Weighted clusters for a compass-type model on a six-coordinated tetragonal net, K = (−1, −1)

Spins 1/2 with Pauli matrices σ = (X, Y, Z) sit on an infinite six-coordinated tetragonal net. Its 3D cell has two sites (A1, A2), and A2(0,1,0) is A2 shifted by (0,1,0) cells. Each cell's six bonds form two symmetry classes:
class 1, K₁ = −1: x-bonds A1–A2, A1–A2(0,1,0), A1–A2(0,0,−1), A1–A2(−1,0,−1) (making a connected net)
class 2, K₂ = −1: y-bond A1–A1(1,1,0); z-bond A2–A2(1,−1,0) (making chains)
H = Σ K σᵞᵢσᵞⱼ counts each bond once. Here γ is the bond's own axis. Bound the ground-state energy per site, e.

Bounds are rounded outwards (lower ones down, upper ones up), and a tiny safety margin can shift even round values. Gaps and percentages come from the printed numbers.

Let k₁, k₂ be the means of ⟨σᵞσᵞ⟩ over each class. Then e = −2k₁ − k₂. A symmetry that permutes the bonds' axes permutes X, Y and Z with them, by a rotation that includes time reversal if the permutation is odd. A site's half of its bonds splits by axis into anticommuting sums, with norms (2, 1) at A1. Their squares add, so e ≥ −√(2² + 1²) ≥ −2.2361.

Any state bounds e from above. These repeat a unit along the given cell vectors, perhaps with commuting or disjoint gates on top, so that interval arithmetic can evaluate them on the infinite lattice.
optimized unit | repeated by | e ≤
two unentangled spins | (1,0,0) (0,1,0) (0,0,1) | −2 + 10⁻⁶
two spins with 6 commuting gates exp(−iθSᶻSᶻ), one a bond, in local axes | (1,0,0) (0,1,0) (0,0,1) | −2.0620
one 16-site cluster | (2,1,1) (1,−2,−1) (0,1,−1) | −2.0234
one 16-site cluster joined by four 4-site gates | (3,0,1) (1,−1,−1) (0,2,0) | −2.0466

For Anderson's cluster bound, spread one cell's total couplings, −4 for k₁ and −2 for k₂, over the matching terms in a cluster, to make an operator W. Averaged over its symmetry copies, ⟨W⟩ = 2e in the ground state, so e ≥ λ/2 for its lowest eigenvalue λ. The weights can be tuned, and other terms added with weights that cancel over equivalent places, since neither changes that average. These are six of 47 clusters tried with tuned weights, each the best trade-off of bound and simplicity in its size range, except V, picked as a weaker contrast:
I, a class-2 bond with one of its ten neighbours: A1, A1(1,1,0), A2(0,0,−1)
II, a pentagon with two of its 20 neighbours: A1, A2, A1(0,−1,0), A1(1,0,0), A2(0,0,−1), A2(1,−1,0), A2(1,−1,−1)
III, a pentagon with two of its 20 neighbours and one further site: A1, A2, A1(0,−1,0), A1(1,0,0), A2(0,0,−1), A2(1,−1,0), A2(1,−1,−1), A1(1,−1,0)
IV, a pentagon with six of its 20 neighbours: A1, A2, A1(0,−1,0), A1(1,0,0), A2(0,0,−1), A2(1,0,0), A2(0,−1,−1), A2(0,1,0), A2(−1,0,−1), A2(1,−1,0), A2(1,−1,−1)
V, A1 with its six neighbours and four further sites: A1, A1(1,1,0), A1(−1,−1,0), A2, A2(0,1,0), A2(0,0,−1), A2(−1,0,−1), A1(1,0,0), A1(−1,0,0), A1(0,1,0), A1(0,−1,0)
VI, A1 with four of its six neighbours and eight further sites: A1, A2, A2(0,1,0), A2(0,0,−1), A2(−1,0,−1), A1(1,0,0), A1(−1,0,0), A1(0,1,0), A1(0,−1,0), A2(1,0,0), A2(−1,1,0), A2(0,−1,−1), A2(−1,1,−1)

The table has certified lower bounds on e, with the number of free weights in brackets. The gap is from a row's best bound to the best trial state's energy, relative to that energy's magnitude, 2.0620.
cluster | sites | bonds by class | equal weights | tuned weights | added pair terms | added four-site terms | gap | seconds
I | 3 | 1+1 | −2.2361 | none free | −2.2361 (1) | not run | 8.4% | <0.1
II | 7 | 4+3 | −2.1680 | −2.1358 (2) | −2.1358 (14) | −2.1358 (22) | 3.6% | 0.3
III | 8 | 6+3 | −2.1932 | −2.1358 (3) | −2.1358 (23) | not run | 3.6% | 0.4
IV | 11 | 8+5 | −2.1763 | −2.1269 (5) | −2.1269 (59) | not run | 3.1% | 12
V | 11 | 8+4 | −2.2361 | −2.2361 (2) | −2.0772 (20) | not run | 0.74% | 3
VI | 13 | 12+6 | −2.1524 | −2.1262 (3) | −2.1262 (32) | not run | 3.1% | 8
On V, tuned weights close none of the gap from −2.2361 and added pair terms 91%.

Number the sites of IV from 1 to 11. Each row's terms share its weight evenly.
for | terms | equal weight | mean in a ground state of that W | tuned weight
k₁ | 1–2, 1–5 | −1 | 0.926 | 0
k₁ | 1–8, 1–9 | −1 | 0.926 | −0.01
k₁ | 2–3, 4–5 | −1 | 0.905 | −1.99
k₁ | 3–7, 4–6 | −1 | 0.905 | −2
k₂ | 2–10, 5–11 | −0.8 | 0.377 | −0.5
k₂ | 3–4 | −0.4 | 0.219 | −1
k₂ | 6–8, 7–9 | −0.8 | 0.377 | −0.5
Equal weights let k₂ be 0.219 on 3–4 but 0.377 on the equivalent 6–8. Tuning gives these two terms the weights −1.0 and −0.25, and both means become 0.259 in a mixture of the tuned W's lowest states. With these rounded weights, interval Cholesky factorization proves W ≥ −4.2538, so e ≥ −2.1269.

The best lower bound is the table's entry for V with added pair terms, whose certificate isn't printed. So −2.0772 ≤ e ≤ −2.0620, which is 0.0620 to 0.0772 below the unentangled state's −2. Diagonalizing 16 sites with periods (2,−1,1) (1,2,0) (1,−1,−1) gives an uncertified −2.0635.
uncertified mean | optimum of cluster V | best trial state | difference × coefficient in e
k₁ | 0.9466 | 0.9695 | −0.0458
k₂ | 0.1840 | 0.1231 | 0.0609
The last column adds up to 0.0151, which differs from cluster V's gap of 0.0152 owing to rounding.

Retuning cluster IV, without added terms, at other values of K₂ gives these bounds, beside its uncertified means:
K₂ | e ≥ | k₁ | k₂
−1.75 | −2.4080 | 0.76 | 0.50
−1.5 | −2.2936 | 0.84 | 0.41
−1.25 | −2.2006 | 0.89 | 0.33
−0.75 | −2.0709 | 0.96 | 0.19
−0.5 | −2.0314 | 0.98 | 0.13
0 | −2.0001 | 1.00 | 0.00
Used as a trial state at another K₂, the original ground state has energy e + (k₂)(K₂ + 1), which can't be below that row's bound. Since e ≤ −2.0620, K₂ = 0 gives k₂ ≥ (−2.0001 + 2.0620)/1 ≥ 0.061 and K₂ = −1.75 gives k₂ ≤ (−2.4080 + 2.0620)/(−0.75) ≤ 0.462.